Contact forces on a line: energy bounds for ABCD with masses 1 : 3 : 1 : 1

Particles on a continuous line, at zero total momentum, have H = Σpᵢ²/2mᵢ − Σgᵢⱼ δ(xᵢ − xⱼ), with ħ = 1, masses m_A = 1, m_B = 3, m_C = 1 and m_D = 1, and couplings g_AB = 1, g_AC = 2, g_AD = 4, g_BC = 1, g_BD = 2 and g_CD = 1. Bound the bottom E of the spectrum of ABCD, and test its stability.

Bounds given as decimals are rounded outwards (lower ones down, upper ones up), and decimal values of ε down. Percentages come from the printed numbers.

Pairs. If the kinetic energy is shared out as Σaᵢⱼpᵢⱼ², with pᵢⱼ conjugate to xᵢ − xⱼ, each attractive pair contributes at least −g²/4a. With μ the reduced mass, the naive a = 1/(6μ) drops the pairs' overall motion, and Hall and Post's a = (mᵢ + mⱼ)/(2μΣm) does not. Their optimized version also mixes spectators' momenta into each pᵢⱼ (particles are numbered alphabetically). Percentages are gaps to the best upper bound, relative to its size.
The attractive pairs AB, AC, AD, BC, BD and CD get a = (2/9, 1/3, 1/3, 2/9, 2/9, 1/3) and E ≥ −9/8 − 3 − 12 − 9/8 − 9/2 − 3/4 = −45/2 (105%), or a = (4/9, 1/3, 1/3, 4/9, 4/9, 1/3) and E ≥ −9/16 − 3 − 12 − 9/16 − 9/4 − 3/4 = −153/8 (75%). With p₁₂ = (p₁ − p₂)/2 − (1/16)p₃, p₁₃ = (p₁ − p₃)/2 + (1/8)p₂ + (5/24)p₄, p₁₄ = (p₁ − p₄)/2 − (1/22)p₂ + (1/44)p₃, p₂₃ = (p₂ − p₃)/2 + (2/11)p₁ + (5/22)p₄, p₂₄ = (p₂ − p₄)/2 − (1/22)p₁ + (1/11)p₃ and p₃₄ = (p₃ − p₄)/2 − (7/37)p₁ − (11/74)p₂, the shares can be a = (0.21596, 0.50375, 0.79618, 0.24989, 0.39410, 0.25906), rounded down, and E ≥ −12.67 (16%).

Orderings. Cut space into the orderings of the particles, and split each contact's g into shares y and y′ for the two orderings that meet there. In one ordering, give the particles numbers u that step up by y from left to right. Completing the squares |∂ᵢΨ + 2mᵢuᵢΨ|², with Σmu shifted to 0, absorbs those shares and leaves the energy ε = −2[Σmu² − (Σmu)²/Σm], so E ≥ min ε. One choice is y = g/2. Another is Barta's, 2mᵢuᵢ = −∂ᵢ ln ψ for ψ = exp(−Σκᵢⱼ|xᵢ − xⱼ|) with κ = μg, and then ε is ψ's local energy. Mirror images are counted together.
Here κ = 3/4 (AB), 1 (AC), 2 (AD), 3/4 (BC), 3/2 (BD) and 1/2 (CD).
ordering | ε for y = g/2 | 2mu from ψ | its ε
ABCD | −8/3 | −15/4, −3/2, 5/4, 4 | −259/16
ABDC | −17/3 | −15/4, −3/2, 3, 9/4 | −231/16
ACBD | −20/3 | −15/4, −1/4, 0, 4 | −241/16
ACDB | −32/3 | −15/4, −1/4, 1, 3 | −145/16
ADBC | −197/12 | −15/4, 0, 3/2, 9/4 | −159/16
ADCB | −55/4 | −15/4, 0, 3/4, 3 | −141/16
BACD | −23/3 | −3, −9/4, 5/4, 4 | −205/16
BADC | −19 | −3, −9/4, 3, 9/4 | −177/16
BCAD | −233/12 | −3, −3/4, −1/4, 4 | −157/16
BDAC | −92/3 | −3, −1, 7/4, 9/4 | −97/16
CABD | −20/3 | −9/4, −7/4, 0, 4 | −193/16
CBAD | −137/12 | −9/4, −3/2, −1/4, 4 | −175/16
Halving is limited by BDAC, where u = (0, 1, 3, 4) and E ≥ −2[26 − 8²/6] = −92/3 (180%). Barta's choice is limited by ABCD, and gives E ≥ −259/16 (48%).

Best shares. Maximizing min ε, with y + y′ ≥ g at each contact, is a convex problem, whose solution is rounded here. The last column compares its multipliers with the orderings' probabilities in the best one-term trial state, each rounded so that they add up to 1.
ordering | y | ε | probability
ABCD | 1.269, 0.764, 1.149 | −11.05 | 0.066 / 0.053
ABDC | 1.287, 1.543, −0.149 | −11.06 | 0.099 / 0.086
ACBD | 1.491, 0.236, 1.586 | −11.06 | 0.079 / 0.064
ACDB | 1.696, 0.564, 0.414 | −11.05 | 0.064 / 0.072
ADBC | 1.87, 0.457, 0.762 | −11.05 | 0.112 / 0.112
ADCB | 2.002, 0.436, 0.238 | −11.06 | 0.068 / 0.077
BACD | −0.269, 1.514, 1.167 | −11.06 | 0.059 / 0.056
BADC | −0.287, 2.321, −0.167 | −11.06 | 0.085 / 0.091
BCAD | 0.181, 0.486, 1.998 | −11.05 | 0.068 / 0.073
BDAC | 0.25, 1.679, 0.304 | −11.06 | 0.086 / 0.110
CABD | 0.509, 0.832, 1.75 | −11.05 | 0.104 / 0.099
CBAD | 0.819, 0.168, 2.13 | −11.06 | 0.110 / 0.107
So E ≥ −11.06, and with six decimals in y, E ≥ −11.052 (0.88%, 0.1 s).

Upper bounds. The state exp(−Σ c × gap between neighbours) is continuous if each rate c depends only on the two groups that the gap separates, and an ordering then has weight Π1/c, as does its mirror image.
Barta's ψ has c = 15/4 (A|BCD), 3 (B|ACD), 9/4 (C|ABD), 4 (D|ABC), 21/4 (AB|CD), 4 (AC|BD) and 15/4 (AD|BC), and the weighted mean of its ε gives E ≤ −10.76. Rates (3.7, 3.5, 2.4, 3.9, 5.2, 4.3, 4) give −10.882, and a sum of six such terms gives −10.956 (4.3 s).

Result. The same method bounds the fragments, whose energies are the break-up thresholds. For the whole cluster, −11.052 ≤ E ≤ −10.956. The thresholds obey E(ABD) ≥ −7.326, E(ACD) ≥ −6.184, E(BC) + E(AD) ≥ −4.375 and E(BCD) ≥ −2.617, and the rest are no lower than the last, so ABCD is stable by at least 3.6.